Ground-state phase diagram of the Ising model on the maple-leaf lattice

The infinite maple-leaf lattice consists of the integer points (x, y) with x + 3y not divisible by 7, with metric R² = x² + xy + y². Each site has a spin σ = ±1, and H = Σ J σᵢσⱼ, counting each pair once, with couplings labelled by symmetry class.

class | R² | example | pairs per site
1 | 1 | (1,0) to (2,0) | 1
1′ | 1 | (1,0) to (0,1) | 1
1″ | 1 | (0,1) to (1,1) | 1/2
3 | 4 | (1,0) to (3,0) | 1

Bound the ground-state energy per site, E₀, for all real J₁, J₁′, J₁″ and J₃.

With spatial averages C = ⟨σᵢσⱼ⟩, the energy per site is E = J₁C₁ + J₁′C₁′ + (1/2)J₁″C₁″ + J₃C₃. An inequality that holds in every state of a small cluster can be averaged over all the cluster's symmetry images. That makes it a linear constraint on these moments in any configuration, periodic or not. Below, a, b, c, … are the values on a cluster's sites, in order, and brackets give the classes of their pairs.

On the straight row a (1,0), b (2,0), c (3,0) [ab in class 1; bc in 1′; ac in 3], ⟨(a−b+c)²⟩ = 3 − 2C₁ − 2C₁′ + 2C₃ ≥ 1, as the sum is odd, so L₁ = 1 − C₁ − C₁′ + C₃ ≥ 0.
On the equilateral triangle a (1,0), b (0,1), c (1,1) [ac in 1; ab in 1′; bc in 1″], (b+c−a)² ≥ 1 gives L₂ = 1 − C₁ − C₁′ + C₁″ ≥ 0.
On the sites of L₂, (a+b−c)² ≥ 1 gives L₃ = 1 − C₁ + C₁′ − C₁″ ≥ 0.
On the sites of L₁, (b+c−a)² ≥ 1 gives L₄ = 1 − C₁ + C₁′ − C₃ ≥ 0.
On the sites of L₂, (a−b+c)² ≥ 1 gives L₅ = 1 + C₁ − C₁′ − C₁″ ≥ 0.
On the sites of L₁, (a+b−c)² ≥ 1 gives L₆ = 1 + C₁ − C₁′ − C₃ ≥ 0.
On the sites of L₁, (a+b+c)² ≥ 1 gives L₇ = 1 + C₁ + C₁′ + C₃ ≥ 0.
On the sites of L₂, (a+b+c)² ≥ 1 gives L₈ = 1 + C₁ + C₁′ + C₁″ ≥ 0.
On (1,0), (2,0), (1,1) [all pairs in class 1], (a+b+c)² ≥ 1 gives L₉ = 1 + 3C₁ ≥ 0.
On a (0,3), b (0,4), c (2,2), d (3,1), e (1,1), f (0,1) [ab, cd, ef in 1″; bc, de, fa in 3], one of a = b, b ≠ c, c = d, d ≠ e, e = f, f ≠ a must fail. Their failure rates obey 3(1 − C₁″)/2 + 3(1 + C₃)/2 ≥ 1, or L₁₀ = 4 − 3C₁″ + 3C₃ ≥ 0.
On a (0,3), b (0,1), c (1,1), d (3,1), e (2,2), f (0,4) [bc, de, fa in 1″; ab, cd, ef in 3], one of a = b, b ≠ c, c = d, d ≠ e, e = f, f ≠ a must fail. Their failure rates obey 3(1 − C₃)/2 + 3(1 + C₁″)/2 ≥ 1, or L₁₁ = 4 + 3C₁″ − 3C₃ ≥ 0.

These enclose a polytope with 14 vertices. As E is linear, its least value at a vertex bounds E₀ from below.

vertex | k with Lₖ = 0 | C₁ | C₁′ | C₁″ | C₃ | E
I | 1, 2, 3, 4, 5, 6 | 1 | 1 | 1 | 1 | (2J₁ + 2J₁′ + J₁″ + 2J₃)/2
II | 1, 2, 3, 4, 7, 8 | 1 | −1 | −1 | −1 | (2J₁ − 2J₁′ − J₁″ − 2J₃)/2
III | 2, 6, 8, 9, 11 | −1/3 | 1/3 | −1 | 1/3 | (2J₁′ + 2J₃ − 2J₁ − 3J₁″)/6
IV | 3, 5, 7, 9, 10 | −1/3 | −1/3 | 1 | −1/3 | (3J₁″ − 2J₁ − 2J₁′ − 2J₃)/6
V | 1, 3, 5, 10 | 1/3 | 1/3 | 1 | −1/3 | (2J₁ + 2J₁′ + 3J₁″ − 2J₃)/6
VI | 2, 4, 8, 11 | 1/3 | −1/3 | −1 | 1/3 | (2J₁ − 2J₁′ − 3J₁″ + 2J₃)/6
VII | 1, 2, 5, 6, 9 | −1/3 | 1 | −1/3 | −1/3 | (6J₁′ − 2J₁ − J₁″ − 2J₃)/6
VIII | 1, 5, 7, 9, 10 | −1/3 | 1/3 | 1/3 | −1 | (2J₁′ + J₁″ − 2J₁ − 6J₃)/6
IX | 4, 6, 8, 9, 11 | −1/3 | −1/3 | −1/3 | 1 | (6J₃ − 2J₁ − 2J₁′ − J₁″)/6
X | 3, 4, 7, 8, 9 | −1/3 | −1 | 1/3 | 1/3 | (J₁″ + 2J₃ − 2J₁ − 6J₁′)/6
XI | 1, 2, 7, 8, 9 | −1/3 | 1/3 | −1 | −1 | (2J₁′ − 2J₁ − 3J₁″ − 6J₃)/6
XII | 3, 4, 5, 6, 9 | −1/3 | −1/3 | 1 | 1 | (3J₁″ + 6J₃ − 2J₁ − 2J₁′)/6
XIII | 2, 4, 6, 11 | 1/3 | 1/3 | −1/3 | 1 | (2J₁ + 2J₁′ − J₁″ + 6J₃)/6
XIV | 1, 3, 7, 10 | 1/3 | −1/3 | 1/3 | −1 | (2J₁ − 2J₁′ + J₁″ − 6J₃)/6

Periodic structures realize these:
I: σ = +1 everywhere.
II: σ = −1 only where 2x − y ≡ 1, 2, 4 mod 7 (6-site cell).
III: σ = −1 only where 2x − y ≡ 4, 5, 6 mod 7 (6-site cell).
IV: σ = +1 only where 2x − y ≡ 3, 4 mod 7 (6-site cell).
V: σ = −1 only where 2x − y ≡ 1, 2, 3, 4, 5, 13 mod 14 (12-site cell).
VI: σ = −1 only where 2x − y ≡ 1, 2, 4, 6, 10, 12 mod 14 (12-site cell).
VII: σ = −1 only where 2x − y ≡ 1, 2, 3, 11, 12, 13 mod 14 (12-site cell).
VIII: σ = −1 only where 2x − y ≡ 1, 6, 9, 10, 11, 12 mod 14 (12-site cell).
IX: σ = −1 only where y ≡ 0 mod 2 (12-site cell).
X: σ = −1 only where 2x − y ≡ 1, 2, 5, 6, 10, 11 mod 14 (12-site cell).
XI: σ = −1 only where x − 4y ≡ 1, 2, 4, 5, 8, 11, 16, 17, 20 mod 21 (18-site cell).
XII: σ = −1 only where x − 4y ≡ 1, 3, 4, 6, 12, 16 mod 21 (18-site cell).
XIII: σ = −1 only where 2x − y ≡ 1, 2, 3, 4, 5, 6, 9, 11, 13, 22, 24, 26 mod 28 (24-site cell).
XIV: σ = −1 only where 2x − y ≡ 1, 2, 4, 9, 10, 11, 12, 17, 19, 20, 22, 27 mod 28 (24-site cell).

As all 14 are realized, the bound is always exact. A realized vertex is a ground state wherever no adjacent vertex (in brackets) is lower, for example:
XII: J₁ + J₁′ ≥ 0 (I), J₃ ≤ 0 (IV), 2J₁′ ≥ J₁″ + 2J₃ (VII), J₁″ ≤ 0 (IX), 2J₁′ + J₁″ + 2J₃ ≤ 0 (X).
XIII: J₁ + J₁′ + J₁″ ≥ 0 (I), 2J₁ + J₁″ + 2J₃ ≤ 0 (III), 2J₁′ + J₁″ + 2J₃ ≤ 0 (VI), J₁ + J₁′ ≤ 0 (IX).
XIV: J₁ ≥ J₁′ + J₁″ (II), J₁″ + 2J₃ ≥ 2J₁ (IV), 2J₁′ + J₁″ + 2J₃ ≥ 0 (V), J₁′ ≥ J₁ (VIII).

The last table starts from the box in which each moment has its own range, and admits the Lₖ by cluster size. It counts the region's vertices and those that a structure realizes. The searches whose results were kept took 0.3 s.

inequalities | vertices | realized | relative volume
none | 16 | 2 | 7.59
up to 3 sites | 12 | 10 | 1.02
up to 6 sites | 14 | 14 | 1.00